Lower bounds from smaller clusters, for an exciton on a neutral double donor with hole mass 1 and electron mass 1.5

Five point charges move in continuous three-dimensional space, with H = Σ pᵢ²/2mᵢ + Σᵢ<ⱼ qᵢqⱼ/rᵢⱼ and ħ = 1. Particles 1 to 5 have charges +2, −1, −1, −1, +1 and masses ∞, 1.5, 1.5, 1.5, 1. E is the bottom of the spectrum. No exclusion principle is imposed, as if identical particles were bosons or all had different internal states. Labels such as 12 name groups of particles. Bound E by splitting H.

Bounds are rounded outwards (lower ones down, upper ones up). Gaps, and percentages of them, come from the printed numbers.

If H is split into pieces, E is at least the sum of their ground energies. An attraction −g/r with kinetic energy νk²/2, where the momentum k is conjugate to the separation, has the ground energy −g²/(2ν). An isolated pair has ν = 1/mᵢ + 1/mⱼ:
attracting pairs | g | ν | energy alone
12, 13, 14 | 2 | 2/3 | −3
25, 35, 45 | 1 | 5/3 | −0.3

Drop the repulsions (15, 23, 24, 34) and divide each particle's kinetic energy equally among its attractions. Rounded down, the pairs get ν₁₂ = ν₁₃ = ν₁₄ = 1/3; ν₂₅ = ν₃₅ = ν₄₅ = 2/3, so E ≥ −½[3 × 4/(1/3) + 3 × 1/(2/3)] = −20.250. Better, particle 2 gives all to 12; 3 gives all to 13; 4 gives all to 14; 5 gives 1/3 to 25, 1/3 to 35 and 1/3 to 45. Then ν₁₂ = ν₁₃ = ν₁₄ = 2/3; ν₂₅ = ν₃₅ = ν₄₅ = 1/3, and E ≥ −½[3 × 4/(2/3) + 3 × 1/(1/3)] = −13.500.

Any combination Σcₙpₙ with cⱼ − cᵢ = 1 (and c₁ = 0) is conjugate to the separation of i and j. A semidefinite program picks
k₁₂ = p₂ + 0.008p₃ + 0.008p₄ + 0.126p₅, ν₁₂ = 0.626
k₁₃ = 0.008p₂ + p₃ + 0.008p₄ + 0.126p₅, ν₁₃ = 0.626
k₁₄ = 0.008p₂ + 0.008p₃ + p₄ + 0.126p₅, ν₁₄ = 0.626
k₂₅ = −0.254p₂ + 0.035p₃ + 0.035p₄ + 0.746p₅, ν₂₅ = 0.58
k₃₅ = 0.035p₂ − 0.254p₃ + 0.035p₄ + 0.746p₅, ν₃₅ = 0.58
k₄₅ = 0.035p₂ + 0.035p₃ − 0.254p₄ + 0.746p₅, ν₄₅ = 0.58
To three decimals, Σνk² is 0.665p₂² + 0.665p₃² + 0.665p₄² + 0.998p₅² + 0.001p₂·p₃ + 0.001p₂·p₄ + 0.001p₂·p₅ + 0.001p₃·p₄ + 0.001p₃·p₅ + 0.001p₄·p₅, and twice the kinetic energy is 0.667p₂² + 0.667p₃² + 0.667p₄² + p₅². Unrounded, the latter minus the former is positive semidefinite. So E ≥ −½[3 × 4/0.626 + 3 × 1/0.58] ≥ −12.171.

A triple can also keep part of a repulsion. Each takes a positive part of the kinetic form, which fixes its three ν (rounded here, with their shares of the isolated values; the rest of each is spent in triples that lack that pair). Its energy is at least inf (hφ)/φ for its Hamiltonian h and any φ > 0 (Barta). Here log φ is a polynomial of 255 terms in compactified distances, and Bernstein expansions verify the infimum. With optimized shares:
123 (and likewise 124, 134): potential −0.82/r₁₂ − 0.82/r₁₃ + 0.89/r₂₃, with ν₁₂ = 0.2576 (39%), ν₁₃ = 0.2576 (39%), ν₂₃ = 0.4391 (33%). Its pair 12 alone would have −1.305, and the triple is above −1.3204.
125 (and likewise 135, 145): potential −0.36/r₁₂ − 0.75/r₂₅ + (2/3)/r₁₅, with ν₁₂ = 0.1483 (22%), ν₂₅ = 0.5941 (36%), ν₁₅ = 0.1631 (16%). Its pair 25 alone would have −0.4734, and the triple is above −0.4804.
235 (and likewise 245, 345): potential −0.125/r₂₅ − 0.125/r₃₅ + 0.11/r₂₃, with ν₂₅ = 0.1556 (9.3%), ν₃₅ = 0.1556 (9.3%), ν₂₃ < 0.0001. Its pair 25 alone would have −0.0502, and the triple is above −0.0672.
So E ≥ −3 × 1.3204 − 3 × 0.4804 − 3 × 0.0672 ≥ −5.604.

From above, 300 correlated Gaussians give E ≤ −4.911, in ball arithmetic. Relative to that energy:
pieces | E ≥ | gap | seconds
pairs, equal shares | −20.250 | 312% | –
pairs, tuned shares | −13.500 | 175% | –
pairs, mixed momenta | −12.171 | 148% | 0.03
triples | −5.604 | 14% | 82
Thus −5.604 ≤ E ≤ −4.911, from the row for triples. Triples close 90% of the gap that pairs leave.

The rest is uncertified. The triples' own trial energies add up to −5.535, so up to about 10% of their gap comes from bounding them, and the rest from the splitting. With the repulsions dropped, the best triples would give about −11.9. In the Gaussian state the repulsion is 1.11 (15) and 3.27 (23, 24, 34), or 60% of the pairs' gap of 7.260. Each triple's mean in that state exceeds its bound. The last column is the loss, relative to |E|, of the best splitting without that triple and its copies.
triple | mean | excess, over all copies | loss without it
123 (×3) | −1.2347 | 0.2571 | 73%
125 (×3) | −0.4131 | 0.2019 | 35%
235 (×3) | 0.0105 | 0.2331 | 3.9%

The relaxations' optimal ⟨1/r⟩, beside the Gaussian state's:
pairs | coupling | pairs' optimum | triples' optimum | Gaussians
12, 13, 14 | −2 | 3.19 | 1.8 | 2.08
15 | +2 | dropped | 0.40 | 0.556
23, 24, 34 | +1 | dropped | 0.46 | 1.09
25, 35, 45 | −1 | 1.72 | 0.74 | 0.570